Half molecule, half atom: a lower bound for (t, t, μ⁻)

With rounded mass ratios and Coulomb forces alone, (t, t, μ⁻) has masses 27, 27 and 1 and charges 1, 1 and −1. In the 3D continuum (ħ = 1),
H = p₁²/54 + p₂²/54 + p₃²/2 + 1/r₁₂ − 1/r₁₃ − 1/r₂₃.
E is the bottom of the spectrum at zero total momentum, with no exchange symmetry imposed.

Final and intermediate bounds are rounded outwards (lower ones down, upper ones up), with their coefficients and those of P rounded in the safe direction. Gaps come from the printed bounds.

1. The split. H is the sum of a molecule with 1 and 2 fixed and an atom with 3 fixed, so E is at least the sum of their lowest energies:
H′ = p₃²/2 + 0.96(1/r₁₂ − 1/r₁₃ − 1/r₂₃),
H″ = p₁²/54 + p₂²/54 + 1/(25r₁₂) − 1/(25r₁₃) − 1/(25r₂₃).
By scaling, H′ is at least 0.96² times the least value of ε + 1/R, where ε is the lowest level of h = −∇²/2 − 1/r₁ − 1/r₂ with centres R apart.

2. The molecule at a few distances. Put ξ = (r₁ + r₂)/R, η = (r₂ − r₁)/R, x = η² and ψ = (ξ + c)^σ·e^(−pξ)P(x), with σ = 2R/(2p) − 1. Then hψ/ψ + 2p²/R² = (GP/P − f)/(2r₁r₂), where y = 1/(ξ + c),
f = σ[2pc + σ + 1 − 2(p(c² − 1) + cσ)y + (σ − 1)(c² − 1)y²] and GP = (1 − x)(p²P − 2P′ − 4xP″) + 4xP′.
By Barta's inequality, P > 0 and GP ≥ P·max f prove that h is at least −2p²/R². P comes from the power series, and a polynomial is nonnegative on [0, 1] if its coefficients' running sums are.
R = 1.4, p = 1.14: σ = 2.8/2.28 − 1 ≈ 0.22807, and c = 0.9 gives f ≤ 0.749 + 0.006y + 0.034y² ≤ 0.762 for 0 < y ≤ 1/1.9. P = 1 + 0.26x has GP − 0.762P = 0.0176 + 0.400176x − 0.337896x² ≥ 0. So R²ε ≥ −2.5992.
R = 3.3, p = 2.2: σ = 6.6/4.4 − 1 = 0.5, and c = 0.9 gives f ≤ 2.73 − 0.032y + 0.048y² ≤ 2.73 for 0 < y ≤ 1/1.9. P = 1 + 1.05x + 0.3x² has GP − 2.73P = 0.01 + 0.0755x + 1.551x² − 1.452x³ ≥ 0. So R²ε ≥ −9.68.
R = 7.9, p = 4.46: σ = 15.8/8.92 − 1 ≈ 0.77130, and c = 0.9 gives f ≤ 7.559 + 0.237y + 0.034y² ≤ 7.694 for 0 < y ≤ 1/1.9. P = 1 + 6.09x + 7.57x² + 4.09x³ + 1.26x⁴ has GP − 7.694P = 0.0176 + 0.091784x − 0.104012x² + 0.528772x³ + 24.732332x⁴ − 25.063416x⁵ ≥ 0. So R²ε ≥ −39.7832.

3. Between them. R²ε is concave, since in units of R the operator R²h is linear in R. So it lies above its chords, and for U = ε + 1/R:
R ≤ 0.73: the united atom gives R²ε ≥ −2R², and U ≥ −0.631.
0.73 to 1.4: R²ε ≥ 0.605 − 2.289R, so U ≥ 0.605/R² − 1.289/R ≥ −0.687, with the minimum at R ≈ 0.939.
1.4 to 3.3: R²ε ≥ 2.618 − 3.727R, so U ≥ 2.618/R² − 2.727/R ≥ −0.711, with the minimum at R ≈ 1.92.
3.3 to 7.9: R²ε ≥ 11.918 − 6.545R, so U ≥ 11.918/R² − 5.545/R ≥ −0.645, with the minimum at R ≈ 4.30.
R ≥ 7.9: ε rises with R (Lieb and Simon), so U ≥ −39.7832/7.9² ≥ −0.638.
So H′ ≥ −0.96²·0.711 ≥ −0.6553.

4. The atom. Without 1/(25r₁₂) the ground state is exp(−1.08r₁₃ − 1.08r₂₃), at −0.0216 − 0.0216 = −0.0432, and the next level is 0.0162 higher. The bare ground state has ⟨r₁₂⟩ = 35/(16·1.08) = 875/432, so by Cauchy–Schwarz 1/(25r₁₂) is at least 0.04/(875/432) times its projector. That lifts this one state and leaves the next level where it is.
H″ ≥ −0.0432 + min(0.04/(875/432), 0.0162) = −0.027. Together, E ≥ −0.6553 − 0.027 = −0.6823.

5. Bazley's bound on the whole of H. With p₃² dropped, the bare state exp(−27r₁₃ − 27r₂₃) has ⟨r₁₂⟩ = 35/432, and the same projection gives E ≥ −27 + min(1/(35/432), 81/8) = −16.875.

6. A trial state. Any state's mean energy bounds E from above. Put r₁₂ = x + y, r₁₃ = x + z, r₂₃ = y + z, with volume r₁₂r₁₃r₂₃ dx dy dz. For the weight exp(−αx − βy − γz), let Π = αβγ. In units of 1/Π³, the overlap (the integral of 1) is 2(α + β + γ)(αβ + αγ + βγ) − 4Π, and the integral of 1/r₁₂ is 2α²β² + (α + β + γ)Π. By parts, ψ = e^(−F) has ⟨p²⟩ = ⟨∇²F⟩/2. Between two exponentials with exponents a, b and a′, b′ at a particle, its p² gives (a + b)(a′ + b′) − (ab′ + a′b)(1 − cos θ), with θ the angle there, and the integral of 1 − cos θ₁ is 4α²(β + γ). Take ψ = φ + χ, with φ = exp(−r₁₂ − 9r₁₃ − 2r₂₃) and χ = exp(−r₁₂ − 2r₁₃ − 9r₂₃).
φ² has (α, β, γ) = (20, 6, 22), Π = 2640 and overlap 2·48·692 − 4·2640 = 55872. 1/r₁₂ gives 2·120² + 126720 = 155520, 1/r₁₃ gives 2·440² + 126720 = 513920 and 1/r₂₃ gives 2·132² + 126720 = 161568.
Then p₁² gives 155520 + 9·513920 = 4780800, p₂² gives 155520 + 2·161568 = 478656 and p₃² gives 9·513920 + 2·161568 = 4948416. The kinetic energy is (1/54)·4780800 + (1/54)·478656 + (1/2)·4948416 = 7714816/3 and the net attraction is −155520 + 513920 + 161568 = 519968.
φχ has (α, β, γ) = (13, 13, 22), Π = 3718 and overlap 2·48·741 − 4·3718 = 56264. 1/r₁₂ gives 2·169² + 178464 = 235586, 1/r₁₃ gives 2·286² + 178464 = 342056 and 1/r₂₃ gives 2·286² + 178464 = 342056. The three 1 − cos θ give 23660, 23660 and 50336.
Then p₁² gives 30·56264 − 11·23660 = 1427660, p₂² gives 30·56264 − 11·23660 = 1427660 and p₃² gives 121·56264 − 85·50336 = 2529384. The kinetic energy is (1/54)·1427660 + (1/54)·1427660 + (1/2)·2529384 = 35574344/27 and the net attraction is −235586 + 342056 + 342056 = 448526.
χ² mirrors φ², so φχ counts with the relative weight (120/169)³ ≈ 0.3580005. The sums are about 76014.5 for the norm, 3043300 for the kinetic energy and 680541 for the attraction.
Multiplying the exponents by λ gives ⟨H⟩ ≤ 40.036λ² − 8.9527λ. At λ ≈ 0.1118, E ≤ −8.9527²/(4·40.036) ≤ −0.5004.

Result: −0.6823 ≤ E ≤ −0.5004. Relative to the trial state's total binding, 0.5004, the gaps are 36.4% (molecule plus atom) and 3272% (Bazley). A large basis gives −0.5451 (uncertified), 0.1372 above the lower bound and 0.0447 below the upper.